Error bounds on the N1–C2 spin correlation in 1,4-azaborine

1,4-Azaborine, C₄H₆BN, is the planar ring NH–CH–CH–BH–CH–CH, numbered 1 to 6 in that order. The ring atoms lie on a circle in the yz plane, with z pointing from its centre to N1 and numbers increasing from +z towards +y, and outside bonds are radial. Its bonds, and their symmetric copies, are N1–C2 = 1.36, C2–C3 = 1.37, C3–B4 = 1.53, N–H = 1.01, C–H = 1.09 and B–H = 1.19 Å. Ĥ is the Coulomb Hamiltonian of 6 π electrons (36 more are frozen) in 6 orbitals: π₁² π₂² π₃² of Hartree–Fock (RHF) in cc-pVDZ, and the 3 virtual π combinations closest to the STO-3G space. Its rounded integrals define a finite-basis problem, not the continuum one. Energies are in mEh, with totals counted from E(RHF) = −234.116 Eh. The Fock levels are π₁ −572 (58% on N1), π₂ −350 (28% each on C2 and C6), π₃ −321 (27% each on C3 and C5), π₄ 222 (44% on B4), π₅ 265 (28% each on C3 and C5) and π₆ 465 (37% on B4). Percentages are uncertified weights of orbitals on atoms and, below, of vectors in excitations i → a of the RHF determinant (only the largest are listed).

ψ is the lowest of 95 ¹A₁ states (in C₂v), and A is the N1–C2 spin correlation, the scalar product of the π spins on the two atoms, averaged over its C₂v images. Operators are projected on these states. Atomic orbitals are the valence STO-3G functions, projected on the active orbitals and Löwdin-orthogonalized. Enclose ⟨A⟩ in ψ from the means E, a and standard deviations σ, Δ of Ĥ, A in trial states φ: configuration interaction truncated by excitation rank. A sharp floor under the second level may be used. Bounds are rounded outwards. Widths are taken from the printed bounds; other table entries, intermediate steps and diagnostics use unrounded values.

As an exception, ratios quoted in the text come from the printed numbers. Bounds on sin θ and the margin after ± are rounded up, and the worst-case cos θ down.

On the ¹A₁ states, verified factorizations give A₋ = −0.5 ≤ A ≤ A₊ = 0.25. The determinant's Δ² = 0.178² is 21% π₁² → π₄², 16% π₁² → π₄ π₆ and 16% π₃ → π₄, and its σ² = 203² is 15% π₂² → π₅², 14% π₂ π₃ → π₄ π₅ and 13% π₂ π₃ → π₅ π₆. The second ¹A₁ level (73% π₃ → π₄), rounded down, is β = 240. A verified Cholesky factorization of Ĥ − β plus a rank-one term proves that only ψ lies below it (this step needs the whole matrix, and is not timed below).

Write ψ = φ cos θ + χ sin θ, with χ ⊥ φ. Any admixture of levels above β adds to the spread of φ's energy, so (Temple, Eckart) tan θ ≤ σ/(β − E), which for CISD is 49.93/(240 + 47.3): at worst, sin θ = 0.1713 and cos θ = 0.9852. If B ⪰ 0 has mean b in φ, Cauchy–Schwarz gives ⟨B⟩ ≥ ⟨ψ|B|φ⟩²/b ≥ (b cos θ − Δ sin θ)²/b for a positive bracket (Weinhold). Here a = −0.1040 and Δ = 0.1975. For B = A + 0.5 the bracket is 0.3960×0.9852 − 0.1975×0.1713 = 0.3563, so ⟨A⟩ ≥ −0.5 + 0.3563²/0.3960 ≈ −0.180. For B = 0.25 − A the bracket is 0.3540×0.9852 − 0.1975×0.1713 = 0.3149, so ⟨A⟩ ≤ 0.25 − 0.3149²/0.3540 ≈ −0.030. Without Δ, the bound a ± (A₊ − A₋) sin θ = −0.1040 ± 0.129 is 1.7 times as wide.

The same steps for each trial state, with the milliseconds taken to find it, give:
φ | dimension | ms | E | σ | a | Δ | sin θ ≤ | lower | upper
RHF | 1 | <0.1 | 0.0 | 203 | −0.0847 | 0.178 | 0.647 | −0.403 | 0.192
CISD | 31 | 0.2 | −47.3 | 49.9 | −0.1040 | 0.197 | 0.172 | −0.180 | −0.030
CISDT | 64 | 0.2 | −47.7 | 43.2 | −0.1055 | 0.199 | 0.149 | −0.171 | −0.041
CISDTQ | 89 | 0.2 | −48.8 | 3.50 | −0.1063 | 0.200 | 0.0122 | −0.1113 | −0.1014
CISDTQ5 | 94 | 0.2 | −48.8 | 2.42 | −0.1063 | 0.200 | 0.00839 | −0.1098 | −0.1029

The RHF value, −0.08468, is first excluded by CISDTQ, and CISDTQ5 proves that correlation in this space lowers ⟨A⟩ by 0.0182 to 0.0252. ⟨A⟩ is negative, as CISD is the first to prove. The width at CISDTQ5 is 32% of 0.0216, the distance from RHF's −0.0847 to the uncertified true −0.1063.

Diagonalization (uncertified) gives E₀ = −48.78 and ⟨A⟩ = −0.10635, and locates the slack. For some of the trial states, the table compares the bound on sin θ that an exact E₀ would allow with the true value, and then shows what the error χ is made of and how much it changes ⟨A⟩:
φ | E − E₀ | Eckart's √((E − E₀)/(β − E₀)) | true sin θ | χ | unsigned cosine of χ and (A − a)φ | linear term, sin 2θ ⟨χ, Aφ⟩ | ⟨A⟩ − a
CISD | 1.5 | 0.073 | 0.032 | 63% quadruples | 0.18 | −0.0023 | −0.0023
CISDT | 1.1 | 0.062 | 0.026 | 94% quadruples | 0.080 | −0.00084 | −0.00082
CISDTQ | 0.0047 | 0.0041 | 0.0014 | 64% 5-fold excitations | 0.049 | −2.7×10⁻⁵ | −2.7×10⁻⁵
CISDTQ5 | 0.0019 | 0.0026 | 0.00081 | 98% 6-fold excitations | 0.028 | −9.2×10⁻⁶ | −9.2×10⁻⁶

At CISDT, the bound on sin θ is 5.7 times the truth: it allows for an error only 289 above E₀, while the root-mean-square excitation is 1640. For CISDT, (A − a)φ is 65% doubles and χ mainly quadruples, and taking the two as parallel overstates the linear term 12-fold.

With CISDTQ5's sin θ ≤ 0.00839, the same quantity at some other places (* averaged over equivalent places) is bounded too:
place | range | RHF | a | Δ | lower | upper
C2–C3* | [−0.75, 0.25] | −0.2494 | −0.3336 | 0.266 | −0.3381 | −0.3291
C3–B4* | [−0.5, 0.25] | −0.0854 | −0.1014 | 0.196 | −0.1048 | −0.0981
N1–C3* | [−0.5, 0.25] | −0.0174 | −0.0082 | 0.148 | −0.0108 | −0.0057
N1–B4 | [−0.75, 0.25] | −0.0249 | −0.0404 | 0.215 | −0.0441 | −0.0368
C2–B4* | [−0.5, 0.25] | −0.0178 | −0.0077 | 0.146 | −0.0103 | −0.0052
C2–C5* | [−0.75, 0.25] | −0.0118 | −0.0108 | 0.229 | −0.0147 | −0.0069
C2–C6 | [−0.75, 0.25] | −0.0104 | −0.0081 | 0.276 | −0.0128 | −0.0034

This proves the order C2–C3 < {N1–C2, C3–B4} < N1–B4 < {C2–C5, C2–C6, N1–C3, C2–B4}.